Conserved strings in the cluster model in a field on a star with three arms

Each site has a spin ½ with Pauli matrices X, Y, Z, and a string is a product of these. Find the lowest eigenvalue E₀, and the next, of
  (a) H = −X₁Z₂Z₃Z₄ − Z₁X₂ − Z₁X₃ − Z₁X₄ − X₁ − X₂ − X₃ − X₄
  (b) H = −X₁Z₂Z₃Z₄ − Z₁X₂ − Z₁X₃ − Z₁X₄ − 3X₁ − 3X₂ − 3X₃ − 3X₄
  (c) H = −2X₁Z₂Z₃Z₄ − Z₁X₂ − Z₁X₃ − Z₁X₄ − 2X₁ − 3X₂ − 3X₃ − 3X₄
  (d) H = −2X₁Z₂Z₃Z₄ − 2Z₁X₂ − 2Z₁X₃ − 2Z₁X₄ − X₁ − 2X₂ − 2X₃ − 2X₄

Lower bounds are rounded down. Percentages come from the rounded numbers as printed.

(a) A sum Σ aP of mutually anticommuting strings squares to Σ a², so it is at least −√(Σ a²). Splitting the terms into such groups,
  −X₁ − Z₁X₂ ≥ −√(1 + 1) = −√2
  −X₄ − X₁Z₂Z₃Z₄ ≥ −√(1 + 1) = −√2
  −X₂ − X₃ − Z₁X₃ − Z₁X₄ ≥ −4 (term by term)
and E₀ ≥ −4 − 2√2 ≥ −6.8285.

The independent strings q₁ = X₂X₃ and q₂ = X₂X₄ commute with each other and with every term, so each can be set to ±1. Since Z₁X₃ = q₁·Z₁X₂, Z₁X₄ = q₂·Z₁X₂, X₃ = q₁·X₂, X₄ = q₂·X₂,
  H = −X₁Z₂Z₃Z₄ + (−1 − q₁ − q₂)X₂ + (−1 − q₁ − q₂)Z₁X₂ − X₁.
Here X₁Z₂Z₃Z₄ and X₂ anticommute, and Z₁X₂ and X₁ anticommute, while the two groups commute. In a sector both groups and their product are traceless, so each gives a square root with either sign.

Each row is a sector. Its lowest level is the constant, if any, minus the length of each vector of coefficients.
q₁ q₂ | coefficients of X₁Z₂Z₃Z₄, X₂ | coefficients of Z₁X₂, X₁ | lowest level
+ + | (−1, −3) | (−3, −1) | −2√10 ≈ −6.325
+ − | (−1, −1) | (−1, −1) | −2√2 ≈ −2.828
− + | (−1, −1) | (−1, −1) | −2√2 ≈ −2.828
− − | (−1, 1) | (1, −1) | −2√2 ≈ −2.828

Each choice of the q's and of the roots' signs holds one state. So E₀ = −2√10 ≈ −6.3246, with one state. The next level is −2√2, and the gap is −2√2 + 2√10 ≈ 3.4961. The first bound was 8.0% too low.

(b) Grouping the terms,
  −3X₁ − Z₁X₂ ≥ −√(9 + 1) = −√10
  −3X₄ − X₁Z₂Z₃Z₄ ≥ −√(9 + 1) = −√10
  −3X₂ − 3X₃ − Z₁X₃ − Z₁X₄ ≥ −8 (term by term)
and E₀ ≥ −8 − 2√10 ≥ −14.3246.

As before,
  H = −X₁Z₂Z₃Z₄ + (−3 − 3q₁ − 3q₂)X₂ + (−1 − q₁ − q₂)Z₁X₂ − 3X₁.

q₁ q₂ | coefficients of X₁Z₂Z₃Z₄, X₂ | coefficients of Z₁X₂, X₁ | lowest level
+ + | (−1, −9) | (−3, −3) | −3√2 − √82 ≈ −13.298
+ − | (−1, −3) | (−1, −3) | −2√10 ≈ −6.325
− + | (−1, −3) | (−1, −3) | −2√10 ≈ −6.325
− − | (−1, 3) | (1, −3) | −2√10 ≈ −6.325

Each choice of the q's and of the roots' signs holds one state. So E₀ = −3√2 − √82 ≈ −13.2980, with one state. The next level is −2√10, and the gap is 3√2 − 2√10 + √82 ≈ 6.9735. The first bound was 7.7% too low.

(c) Grouping the terms,
  −2X₁ − Z₁X₂ ≥ −√(4 + 1) = −√5
  −3X₄ − 2X₁Z₂Z₃Z₄ ≥ −√(9 + 4) = −√13
  −3X₂ − 3X₃ − Z₁X₃ − Z₁X₄ ≥ −8 (term by term)
and E₀ ≥ −8 − √5 − √13 ≥ −13.8417.

As before,
  H = −2X₁Z₂Z₃Z₄ + (−3 − 3q₁ − 3q₂)X₂ + (−1 − q₁ − q₂)Z₁X₂ − 2X₁.

q₁ q₂ | coefficients of X₁Z₂Z₃Z₄, X₂ | coefficients of Z₁X₂, X₁ | lowest level
+ + | (−2, −9) | (−3, −2) | −√13 − √85 ≈ −12.825
+ − | (−2, −3) | (−1, −2) | −√5 − √13 ≈ −5.842
− + | (−2, −3) | (−1, −2) | −√5 − √13 ≈ −5.842
− − | (−2, 3) | (1, −2) | −√5 − √13 ≈ −5.842

Each choice of the q's and of the roots' signs holds one state. So E₀ = −√13 − √85 ≈ −12.8251, with one state. The next level is −√5 − √13, and the gap is −√5 + √85 ≈ 6.9835. The first bound was 7.9% too low.

(d) Grouping the terms,
  −X₁ − 2Z₁X₂ ≥ −√(1 + 4) = −√5
  −2X₄ − 2X₁Z₂Z₃Z₄ ≥ −√(4 + 4) = −2√2
  −2X₂ − 2X₃ − 2Z₁X₃ − 2Z₁X₄ ≥ −8 (term by term)
and E₀ ≥ −8 − 2√2 − √5 ≥ −13.0645.

As before,
  H = −2X₁Z₂Z₃Z₄ + (−2 − 2q₁ − 2q₂)X₂ + (−2 − 2q₁ − 2q₂)Z₁X₂ − X₁.

q₁ q₂ | coefficients of X₁Z₂Z₃Z₄, X₂ | coefficients of Z₁X₂, X₁ | lowest level
+ + | (−2, −6) | (−6, −1) | −2√10 − √37 ≈ −12.407
+ − | (−2, −2) | (−2, −1) | −2√2 − √5 ≈ −5.064
− + | (−2, −2) | (−2, −1) | −2√2 − √5 ≈ −5.064
− − | (−2, 2) | (2, −1) | −2√2 − √5 ≈ −5.064

Each choice of the q's and of the roots' signs holds one state. So E₀ = −2√10 − √37 ≈ −12.4073, with one state. The next level is −2√2 − √5, and the gap is −2√2 − √5 + 2√10 + √37 ≈ 7.3428. The first bound was 5.3% too low.